Young-diagram inequalities for the SU(4) orthogonal-dimer chain

For each n ∈ ℤ, the sites aₙ, bₙ, cₙ and dₙ have four states (colours), P swaps two sites, and

H = Σₙ [P(aₙ, bₙ) + P(aₙ, cₙ) + P(bₙ, dₙ) + P(cₙ, dₙ) + P(bₙ, cₙ) + P(dₙ, aₙ₊₁)].

Bound the ground-state energy per cell, e, in exact rationals.

Bounds and percentage ranges are rounded outwards (lower ends down, upper ends up), but values after ≈ are rounded to the nearest. The gap and percentages come from the printed bounds.

Averaged over n, let x = ⟨P(aₙ, bₙ) + P(aₙ, cₙ) + P(bₙ, dₙ) + P(cₙ, dₙ)⟩/4, y = ⟨P(bₙ, cₙ)⟩ and z = ⟨P(dₙ, aₙ₊₁)⟩, so that e = 4x + y + z. A block here is two groups of sites, with one coupling inside each and one between them. The sum P(A) of all swaps in a group equals Σ(column − row) over the boxes of its Young diagram, which has at most four rows and is written by row lengths. The swaps across are P(A; B) = P(A ∪ B) − P(A) − P(B), and α⊗β → γ gives the diagrams of A, B and A ∪ B. A block's lowest level, averaged over its images under the lattice's symmetries, is a linear inequality on the means, and a linear program combines these.

Single bonds give x ≥ −1, y ≥ −1 and z ≥ −1, so e ≥ −4 − 1 − 1 = −6. Such blocks of three, four, five or six gain nothing in x, y and z alone.

Bring in the uncoupled p = ⟨P(bₙ, aₙ₊₁) + P(cₙ, aₙ₊₁) + P(dₙ, bₙ₊₁) + P(dₙ, cₙ₊₁)⟩/4, which must cancel in the end:
- 3P(b₁, c₁, a₂; d₁) − P(b₁, c₁, a₂) is least for [111]⊗[1] → [1111], at 3(−6 + 3) − (−3) = −6, tied with [21]⊗[1] → [211] and [3]⊗[1] → [31], so 6x − y + 3z − 2p ≥ −6.
- P(b₁, c₁, b₂, c₂; d₁, a₂) is least for [211]⊗[2] → [2211], at −5 + 2 − 1 = −4, tied with [22]⊗[11] → [2211], [22]⊗[2] → [222] and [31]⊗[11] → [3111], so x + p ≥ −1.
Then e = (4/3)x + (1/3)(6x − y + 3z − 2p) + (2/3)(x + p) + (4/3)y ≥ −4/3 − 2 − 2/3 − 4/3 = −16/3 ≈ −5.3333. An optimal point is x = −1, y = −1, z = −1/3, p = 0.

Bring in the uncoupled q = ⟨P(aₙ, dₙ)⟩, which must cancel in the end:
- 2P(a₁, c₁, a₂; b₁, d₁) − P(b₁, d₁) is least for [111]⊗[2] → [2111], at 2(−5 + 3 − 1) − 1 = −7, tied with [21]⊗[11] → [2111] and [21]⊗[2] → [221], so 3x + 2y + 2z + 2p + 2q ≥ −7.
- P(a₁, b₁, c₁, a₂; d₁) is least for [211]⊗[1] → [2111], at −5 + 2 = −3, so 2x + z + q ≥ −3.
- 2P(a₁, d₁; b₁) − P(a₁, d₁) is least for [11]⊗[1] → [111], at 2(−3 + 1) − (−1) = −3, tied with [2]⊗[1] → [21], so 4x − q ≥ −3.
Then e = (2/13)(6x − y + 3z − 2p) + (2/13)(3x + 2y + 2z + 2p + 2q) + (3/13)(2x + z + q) + (7/13)(4x − q) + (11/13)y ≥ −12/13 − 14/13 − 9/13 − 21/13 − 11/13 = −67/13 ≈ −5.1538. An optimal point is x = −12/13, y = −1, z = −6/13, p = 1/26, q = −9/13.

All two-group blocks of up to six among seven consecutive sites (ordered a₁, b₁, c₁, d₁, a₂, …), with 11 unknowns, give e ≥ −143/28 ≈ −5.1071 from 6 inequalities, a separate certificate that is not printed. The uncoupled p and q were picked with hindsight, by trying subsets of the means in this program's certificate.

From above, take products of antisymmetrized blocks. A swap is −1 inside one, and between blocks its mean is the chance of equal colours. Periods of 1, 2 and 3 cells were searched.
- Single sites, repeated every cell: give colour 1 to a₁, colour 2 to b₁, colour 3 to c₁ and colour 4 to d₁. Then x = 0, y = 0 and z = 0, so e ≤ 0.
- Pairs, repeated every cell: antisymmetrize a₁b₁ in colours {1, 2} and c₁d₁ in colours {3, 4}. Then x = (−2×1 + 2×0)/4 = −1/2, y = 0 and z = 0, so e ≤ −2.
- Up to four sites, repeated every cell: antisymmetrize a₁b₁c₁d₁ in a singlet. Then x = −1, y = −1 and z = 1/4, so e ≤ −19/4 = −4.75.

Numerically, weighted clusters of 8 sites certify e ≥ −5.030 (0.4 s for the best cluster tried), and a matrix-product state of bond dimension 32 certifies e ≤ −4.952 (3 s). The gap between the rational bounds −143/28 (from all two-group blocks) and −19/4 is 0.357, about 5.5% of the best upper bound's depth below the infinite-temperature energy of 1.5. By the numerical bounds, the rational lower bound's own error is 21 to 44% of that gap.

The matrix-product state has x = −0.9474, y = −1.0000, z = −0.1626, p = 0.2880 and q = −0.8511 (uncertified). Its excess over −67/13, which includes its own error, is the sum of each inequality's slack times its multiplier:

inequality | slack | multiplier | product
6x − y + 3z − 2p ≥ −6 | 0.2518 | 2/13 | 0.0387
3x + 2y + 2z + 2p + 2q ≥ −7 | 0.7064 | 2/13 | 0.1087
2x + z + q ≥ −3 | 0.0915 | 3/13 | 0.0211
4x − q ≥ −3 | 0.0615 | 7/13 | 0.0331
y ≥ −1 | 0.0000 | 11/13 | 0.0000

These products, from the rounded means, add up to 0.2016.